An exciton in a square quantum well

An electron and a hole with m_h/m_e = 4 lie between hard walls at z = 0 and 0.5. With p their relative momentum in the plane and r their distance, H = ½p² − 0.4∂²/∂z_e² − 0.1∂²/∂z_h² − 1/r, in effective atomic units. In the continuum, enclose E, the second level with L_z = 0 that is even about the midplane, measured from 2π².

Bounds are rounded outwards (lower ones down, upper ones up), with the costs Δ rounded down, and θ and the lowest K up. Percentages come from the printed bounds, and the one after “at most” is rounded up.

With ρ the distance in the plane, 1/r ≤ 1/ρ gives the two-dimensional level n = 3/2, E ≥ −2/9.

Subband n is sin(nπz/0.5). The next six pairs of electron and hole subbands of even parity, (1, 3), (2, 2), (1, 5), (2, 4), (3, 1) and (3, 3), cost 8/5, 3, 24/5, 27/5, 32/5 and 8 times 2π² more than the lowest, or at least Δ = 31.5, 59.2, 94.7, 106, 126 and 157. Hydrogen's ground state gives ⟨1/r⟩ ≤ √(2⟨K⟩) for the whole kinetic energy K. The ratio of that bound to K's excess over the threshold falls as K grows. So in the higher subbands it is greatest at their lowest K, about 51.4, where it's √102.8/31.5 ≤ θ = 0.33. So 0.67Δ is left after the attraction. Let V(ρ) be the elements of 1/r from the lowest subband, with V₁ the diagonal one. Keeping that subband alone, the planar well of depth V₁ bounds E from above. Completing a square with each higher subband's remaining cost gives the deeper well W = V₁ + ΣV²/(0.67Δ), which bounds it from below. The table shows three of the V. Its W sums five, unrounded, and charges the rest of the variance to the sixth Δ.
ρ | 1/ρ | V₁ | V to (1, 3) | V to (2, 2) | V to (1, 5) | variance of 1/r | W | 0.99/ρ + 0.005
0.02 | 50.0 | 16.0 | −3.3 | 6.4 | −0.069 | 160 | 18.7 | 49.5
0.04 | 25.0 | 12.0 | −2.1 | 3.9 | −0.065 | 44 | 12.9 | 24.8
0.08 | 12.5 | 8.34 | −1.1 | 2.0 | −0.055 | 8.2 | 8.53 | 12.4
0.2 | 5.00 | 4.37 | −0.26 | 0.46 | −0.027 | 0.37 | 4.38 | 4.96
0.3 | 3.33 | 3.10 | −0.11 | 0.19 | −0.014 | 0.063 | 3.10 | 3.31
0.6 | 1.67 | 1.63 | −0.019 | 0.033 | −0.0031 | 0.0018 | 1.63 | 1.66
1 | 1.00 | 0.992 | −0.0045 | 0.0077 | −7.9e-4 | 1.0e-4 | 0.992 | 0.995
3 | 0.333 | 0.333 | −1.7e-4 | 3.0e-4 | −3.2e-5 | 1.5e-7 | 0.333 | 0.335
5 | 0.200 | 0.200 | −3.8e-5 | 6.5e-5 | −7.0e-6 | 7.2e-9 | 0.200 | 0.203
10 | 0.100 | 0.100 | −4.7e-6 | 8.1e-6 | −8.8e-7 | 1.1e-10 | 0.100 | 0.104
The last column is proved to exceed W, so E ≥ −0.005 − 0.99²/(2·1.5²) ≥ −0.223, which gains nothing. The mean squared separation along z is 0.25·(1/6 − 1/π²) ≈ 0.01634, so far out V₁ ≈ 1/ρ − 0.00817/ρ³.

Fine staircases put V₁'s level between −0.19229 and −0.19201, so E ≤ −0.19201. All the V² add up to the variance of 1/r in the lowest subband, so W's sum can stop after a few terms, with the remainder charged to the next Δ:
terms | next Δ | lower | gap/binding | seconds
0 | 31.5 | −0.19609 | 2.1% | 0.7
1 | 59.2 | −0.19441 | 1.2% | 0.7
2 | 94.7 | −0.19391 | 0.99% | 0.7
3 | 106 | −0.19383 | 0.95% | 0.7
5 | 157 | −0.19362 | 0.84% | 0.7
So one subband misses at most 0.84% of the binding energy, which is taken at the upper bound. The staircases' own error is 17% of the last gap.

The one-subband state has ⟨ρ⟩ ≈ 4.03 and ⟨V₁⟩ ≈ 0.365, and ⟨V²⟩/Δ is 0.0059/31.5 ≈ 1.9e-4 for (1, 3), 0.021/59.2 ≈ 3.5e-4 for (2, 2), 1.4e-5/94.7 ≈ 1.5e-7 for (1, 5), 0.0021/106 ≈ 2.0e-5 for (2, 4) and 0.0059/126 ≈ 4.7e-5 for (3, 1) (uncertified).

Scaling the width, with each E measured from its own subband:
width | θ | lower | upper | gap/binding
0.15 | 0.097 | −0.209546 | −0.209286 | 0.12%
0.3 | 0.2 | −0.201335 | −0.200677 | 0.33%
0.4 | 0.26 | −0.19711 | −0.19605 | 0.54%
0.5 | 0.33 | −0.19362 | −0.19201 | 0.84%
0.6 | 0.39 | −0.19072 | −0.18842 | 1.2%